Closed-form bounds for a benzenoid C₂₄H₁₄ hydrocarbon of six rings in the Hubbard model

The molecule is C₂₄H₁₄, with the SMILES c1ccc2c(c1)c1cccc3c4ccccc4c4cccc2c4c13. Its 24 carbons, numbered in that order, have one π orbital each, and the 29 bonds are 1–2–3–4–5–6, 7–8–…–24, 1–6, 4–22, 5–7, 7–24, 11–24, 12–17 and 18–23. The Hamiltonian is H = −t Σ hᵢⱼ + U Σ nᵢ↑nᵢ↓, where hᵢⱼ = Σσ (c†ᵢσ cⱼσ + h.c.) hops along a bond. Here t = 1 and U = 4, so energies are in units of t.

We bracket E₀, the lowest energy of this finite lattice model with 24 π electrons, from the bond graph and its spectrum. Working figures are rounded, while bounds come from interval arithmetic.

Bounds are rounded outwards (lower ones down, upper ones up), and working figures to the nearest. Gaps and percentages come from the printed bounds.

The graph is bipartite, with the 12 atoms 1, 3, 5, 8, 10, 12, 14, 16, 18, 20, 22 and 24 on one sublattice and 12 on the other, so by Lieb's theorem the ground state has spin 0. Its adjacency matrix A has no zero eigenvalues, and the eigenvalues are ±x, where y = x² solves y¹² − 29y¹¹ + 362y¹⁰ − … + 400 = 0. So x = 2.6343, 2.2470, 2.0288, 1.8599, 1.4142 (twice), 1.3307, 1.1228, 1, 0.8019, 0.6733 and 0.5550. Dropping the repulsion gives E₀ ≥ −2Σx ≥ −34.165.

At half filling the repulsion equals 2Σ(nᵢ − 1)². Give each atom all of its repulsion and half of each hop. Its d neighbours act as one orbital with hopping √d/2, so that star's lowest energy is 1 − √(1 + d). With 14 of degree 2 and 10 of degree 3, E₀ ≥ −14×0.7321 − 10×1.0000 = −20.2494.

Langer and Mattis's bound splits H − 24 by spin, into two copies of Tσ + Σsᵢ(nᵢσ − ½), where Tσ is one spin's hopping and sᵢ = 2nᵢ,−σ − 1 = ±1 is conserved. With s the diagonal matrix of those signs, each is at least −½tr√(A² + 1 − (As + sA)). Changing sign on one sublattice reverses only the last term, so by concavity it can be dropped:
E₀ ≥ 24 − tr√(A² + 1) ≈ 24 − 2(2.8177 + 2.4595 + 2.2619 + 2.1117 + 2×1.7320 + 1.6646 + 1.5036 + 1.4142 + 1.2818 + 1.2055 + 1.1437) = −18.6564, and the certified bound is E₀ ≥ −18.657.

Counting closed walks avoids the eigenvalues. From tr A² = 58, Jensen's inequality gives E₀ ≥ 24 − 24√(29/12 + 1) ≥ −20.363. The graph has 29 bonds, 44 two-bond paths, 70 three-bond paths, 10 three-armed stars and six 6-cycles, so tr A⁴ = 2×29 + 4×44 = 234 and tr A⁶ = 2×29 + 12×44 + 6×70 + 12×10 + 12×6 = 1198. The Gauss rule with these moments of y = x² has nodes at the roots of 563y² − 3795y + 3682, 1.175 and 5.566, with weights 17.213 and 6.787. It can only overestimate √(y + 1), whose fourth derivative is negative, so E₀ ≥ −18.777, which recovers 93% of the 1.706 that Jensen lost.

For upper bounds, let the two spins fill the negative levels of −A with opposite staggered potentials ±Δ. At Δ = 1.5, with ω = √(x² + Δ²), each eigenvalue ±x contributes −x²/ω to the hopping energy and Δ/ω to the total staggered moment.

x | eigenvalues | ω | x²/ω | Δ/ω
2.6343 | 2 | 3.031 | 2.290 | 0.495
2.2470 | 2 | 2.702 | 1.869 | 0.555
2.0288 | 2 | 2.523 | 1.631 | 0.595
1.8599 | 2 | 2.389 | 1.448 | 0.628
1.4142 | 4 | 2.062 | 0.970 | 0.727
1.3307 | 2 | 2.005 | 0.883 | 0.748
1.1228 | 2 | 1.874 | 0.673 | 0.800
1.0000 | 2 | 1.803 | 0.555 | 0.832
0.8019 | 2 | 1.701 | 0.378 | 0.882
0.6733 | 2 | 1.644 | 0.276 | 0.912
0.5550 | 2 | 1.599 | 0.193 | 0.938

The hopping energy is −24.272, and the moment per atom is m = 0.7366. Each atom's double occupancy is (1 − mᵢ²)/4, and uneven moments only lower the total, so this spin-density wave's repulsion is at most 24(1 − m²) ≈ 10.978, and E₀ ≤ −13.293. A self-consistent unrestricted determinant reaches −13.327, with |n↑ − n↓| = 0.77 (8, 10, 19, 21), 0.76 (1, 2, 3, 6, 9, 13, 14, 15, 16, 20), 0.68 (4, 5, 7, 11, 12, 17, 18, 22) and 0.67 (23, 24) on the atoms in brackets.

A product of singlets puts the six-electron ground state on the hexagons {1, 2, 3, 4, 5, 6}, {7, 8, 9, 10, 11, 24}, {12, 13, 14, 15, 16, 17} and {18, 19, 20, 21, 22, 23} (at most −3.6687 each). The other five bonds average to zero, so E₀ ≤ −14.674.

With the product of singlets, −18.657 ≤ E₀ ≤ −14.674, a gap of 27% of that state's binding energy from separate atoms. Redoing the closed-form constructions at other U, with Δ retuned (to 0, the free determinant, for U ≤ 2), gives:

U | E₀ ≥ | ≤ spin-density wave | ≤ product of singlets | gap to the best of these
0.5 | −31.327 | −31.164 | −29.100 | 0.52%
1 | −28.805 | −28.164 | −26.404 | 2.3%
2 | −24.597 | −22.164 | −21.637 | 11%
8 | −12.135 | −7.076 | −8.192 | 48%
16 | −6.854 | −3.602 | −4.241 | 62%